Ground-state energy of soft matter in 5 dimensions with the flat-topped repulsion exp(−(r/1.04)⁶)

Identical classical particles lie in 5 dimensions at mean density 1, with the pair energy v(r) = exp(−(r/1.04)⁶). They may coincide. Bound e₀, the infimum of the energy per particle e over all periodic configurations, with any cell and any number of particles in it.

Bounds are rounded outwards (lower ones down, upper ones up). Unless stated otherwise, gaps come from the printed bounds, and shares of the gap are rounded so that they add up.

Poisson summation gives, for any smooth and rapidly falling radial h,
e = [ĥ(0) − h(0)]/2 + ½ Σ n (v − h)(r) + ½ Σ m ĥ(k),
where n is the mean number of partners at distance r, m ≥ 0 is the Bragg intensity at |k| > 0 (1 for each reciprocal vector of a lattice), and transforms use exp(−2πik·x). The first term is Cohn and Kumar's bound if h ≤ v and ĥ ≥ 0. Numerically v̂(0) = 6.024, and v̂ dips to −0.14 at k = 1.05, so h = v isn't allowed. The D₅* crystal has its first Bragg shell at 1.231, and putting that at the dip would take (1.231/1.05)⁵ = 2.2 particles per site.

The best trial crystal from a wider scan, and four of its rivals, with each pair on a site costing v(0) = 1. Both v and e use the unrounded r, and e covers all shells, with the tail bounded.
crystal | per site | first three r (n) on other sites | v(r) | e, at most
D₅ | 2 | 1.414 (80), 2 (180), 2.449 (480) | 0.00180, <10⁻¹², <10⁻¹² | 0.572
A₅⁺³ | 2 | 1.381 (60), 1.692 (60), 2.184 (264) | 0.00413, 9.0×10⁻⁹, <10⁻¹² | 0.624
D₅* | 2 | 1.32 (20), 1.475 (64), 1.866 (80) | 0.0154, 0.000290, <10⁻¹² | 0.664
D₅ | 3 | 1.534 (120), 2.169 (270), 2.656 (720) | 3.41×10⁻⁵, <10⁻¹², <10⁻¹² | 1.003
A₅⁺³ | 3 | 1.498 (90), 1.835 (90), 2.368 (396) | 0.000132, <10⁻¹², <10⁻¹² | 1.006
Thick alternating slabs of two crystals do better: D₅ with 2 per site (volume 0.97 per particle, e ≤ 0.5902) and D₅ with 1 per site (volume 1.55 per particle, e ≤ 0.1901). The lever rule gives them 55/58 and 3/58 of the particles, so e₀ ≤ 0.570.

A certificate of degree 3. With x = 0.8πr² and y = πk²/0.8, the transform takes x, x², x³ times e⁻ˣ to 2.5 − y, 8.75 − 7y + y², 39.375 − 47.25y + 13.5y² − y³ times 0.8^(−5/2) e⁻ʸ. So
h = (0.993 + 0.124x + 0.0896x² − 0.0288x³) e⁻ˣ has
ĥ = 0.8^(−5/2) (0.953 + 0.6096y − 0.2992y² + 0.0288y³) e⁻ʸ.
Interval arithmetic proves h ≤ v and ĥ ≥ 0. It's nearly tight at r = 0 (v = 1.000, h = 0.9930), r = 1.39 (v = 0.003345, h = 0.003193) and k = 1.21 (ĥ = 0.00023). With ĥ(0) = 1.6648 it gives e₀ ≥ 0.33.

Higher degrees, verified in the same way, with the best of five widths. Gaps are relative to the upper bound. The shells (uncertified) are the first with a weight over 0.001 in the relaxed optimum, the cheapest n, m ≥ 0 that obey Poisson's formula to that degree. No configuration need have them.
degree | x/πr² | r (n) | k (m) | lower bound | gap | seconds (for that width)
3 | 0.8 | 0 (0.42), 1.392 (86.8) | 1.21 (61.8) | 0.350 | 39% | 0.07
7 | 0.8 | 0 (0.59), 1.388 (79.4), 2.159 (433) | 1.154 (50), 1.795 (274) | 0.432 | 24% | 0.09
15 | 0.8 | 0 (0.61), 1.387 (78.3), 2.11 (325) | 1.147 (48.6), 1.744 (202) | 0.444 | 22% | 0.1
27 | 0.8 | 0 (0.61), 1.387 (78.2), 2.106 (318) | 1.147 (48.6), 1.741 (198) | 0.444 | 22% | 0.3
41 | 1.5 | 0 (0.61), 1.387 (78.2), 2.106 (318) | 1.147 (48.6), 1.741 (198) | 0.444 | 22% | 0.5
So 0.444 ≤ e₀ ≤ 0.570.

The gap, from unrounded values, shell by shell in the best trial state (within a slab, m is multiplied by its density):
crystal, per site | shell | n or m | share of gap
D₅, 2 | r = 0 | 1 | under 0.1%
D₅, 2 | r = 1.406 | 80 | 4.7%
D₅, 2 | k = 1.006 | 10.3 | 45.0%
D₅, 2 | k = 1.125 | 33 | 1.8%
D₅, 1 | r = 1.344 | 40 | 1.2%
D₅, 1 | r = 1.901 | 90 | 0.7%
D₅, 1 | k = 1.052 | 6.45 | 0.6%
D₅, 1 | k = 1.177 | 20.6 | 0.1%
The density difference between the slabs, which is intensity near k = 0, supplies 8.3%. Farther shells supply 37.6%.

The last h also proves e₀ ≥ 0.944ρ − 0.5 at every density ρ. If no two particles are closer than r₀, h ≤ v is only needed beyond it, and degree 41 gives e ≥ 0.472 for r₀ = 0.2, e ≥ 0.509 for r₀ = 0.3 and e ≥ 0.636 for r₀ = 0.5. So no configuration that keeps all particles 0.5 apart can reach e₀.